Bounds on the magnetization curve of the spin-3/2 Heisenberg antiferromagnet on the square lattice

Spins 3/2 sit on the infinite square lattice. Its 2D cell has one site (A), and A(1,0) is A shifted by (1,0) cells. Each cell's two bonds are equivalent, with J = 1: A–A(1,0), A–A(0,1).
H = Σ J Sᵢ·Sⱼ − h Σ Sᶻᵢ counts each bond once, with ħ = 1. Bound the ground-state energy per site e at every h ≥ 0, and the field h* at which all spins become polarized.

Decimal bounds and ranges are rounded outwards (lower ends down, upper ends up). Gaps come from the rounded bounds.

Let c be the mean of ⟨S·S⟩ over the bonds, and m that of ⟨Sᶻ⟩. Then e = 2c − hm. A piece with total spin T has Tᶻ ≤ T, so any rising line under its levels, plotted against T, is an operator inequality in Tᶻ. Averaged over the piece's symmetry copies, it holds for these means in any state. S₁, S₂, … are a piece's spins as listed, and a sum of spins shares its letter with its quantum number.

The bond A–A(1,0) has levels −15/4, −11/4, −3/4, 9/4 at T = 0, 1, 2, 3, so c ≥ max[−15/4, 2m − 15/4, 4m − 19/4, 6m − 27/4].
(a) On the square {A, A(1,1), A(1,0), A(0,1)} (opposite corners first), K = S₁+S₂, L = S₃+S₄ and T = K+L give K·L = (1/2)T(T+1) − (1/2)L(L+1) − (1/2)K(K+1). Its lowest level for each T is −12, −11, −9, −6, −2, 3, 9 at T = 0, 1, 2, 3, 4, 5, 6, and Tᶻ averages to 4m. So
  4c ≥ max[−12, 4m − 12, 8m − 13, 12m − 15, 16m − 18, 20m − 22, 24m − 27].
(b) On the four-arm star {A, A(1,0), A(−1,0), A(0,1), A(0,−1)}, K = S₂+S₃+S₄+S₅ and T = S₁+K give S₁·K = (1/2)T(T+1) − (1/2)K(K+1) − 15/8. Its lowest level for each T is −9/2, −6, −15/2, −9, −21/2, −5, 3/2, 9 at T = 1/2, 3/2, 5/2, 7/2, 9/2, 11/2, 13/2, 15/2, and Tᶻ averages to 5m. So
  4c ≥ max[−21/2, (55/2)m − 141/4, (65/2)m − 163/4, (75/2)m − 189/4].

Minimizing e under these, with c ≤ 9/4 and |m| ≤ 3/2, gives a broken line:
h | optimal c | optimal m | e ≥
0 to 4 | −21/8 | 5/16 | −21/4 − (5/16)h
4 to 6 | −9/4 | 1/2 | −9/2 − (1/2)h
6 to 8 | −3/2 | 3/4 | −3 − (3/4)h
8 to 10 | −1/2 | 1 | −1 − h
10 to 12 | 3/4 | 5/4 | 3/2 − (5/4)h
above 12 | 9/4 | 3/2 | 9/2 − (3/2)h
As e is concave in h, and its slope is at least −3/2, only the corners need proof, each by a positive combination of the inequalities. For example:
  h = 0: e = 2c ≥ −21/4
  h = 8: e = 2(c − 4m) ≥ −9
  h = 12: e = 2(c − 6m) ≥ −27/2

Trial states give upper bounds. In the cone state the spins have an azimuth advancing by 180° and 180° per cell along the axes, and one polar angle θ. So e ≤ −(9/2) sin²θ + (9/2) cos²θ − (3/2)h cos θ, which is least at cos θ = (1/12)h, up to 1.
State 1 has all spins up: c = 9/4 and m = 3/2, so e ≤ 9/2 − (3/2)h.

The pieces are added one at a time below. Gaps are relative to 4.500, the size of the trial energy at h = 0. The last column is what the inequalities allow once e is at most the trial energy, before that is rounded.
h | e ≥ from bonds | with (a) | with (b) | e ≤ | gap | m over its saturated value
0 | −7.500 | −6.000 | −5.250 | −4.500 (cone) | 17% | ≤ 0.34
2 | −7.500 | −6.000 | −5.875 | −4.750 (cone) | 25% | ≤ 0.46
4 | −7.500 | −6.500 | −6.500 | −5.500 (cone) | 22% | 0.04 to 0.59
6 | −8.500 | −7.500 | −7.500 | −6.750 (cone) | 17% | 0.16 to 0.71
8 | −9.500 | −9.000 | −9.000 | −8.500 (cone) | 11% | 0.33 to 0.84
10 | −11.500 | −11.000 | −11.000 | −10.750 (cone) | 5.6% | 0.58 to 0.92

Above h = 12 the lower bound equals the polarized state's energy, so h* ≤ 12. The cone is lower than that state up to h = 12. So h* = 12 exactly.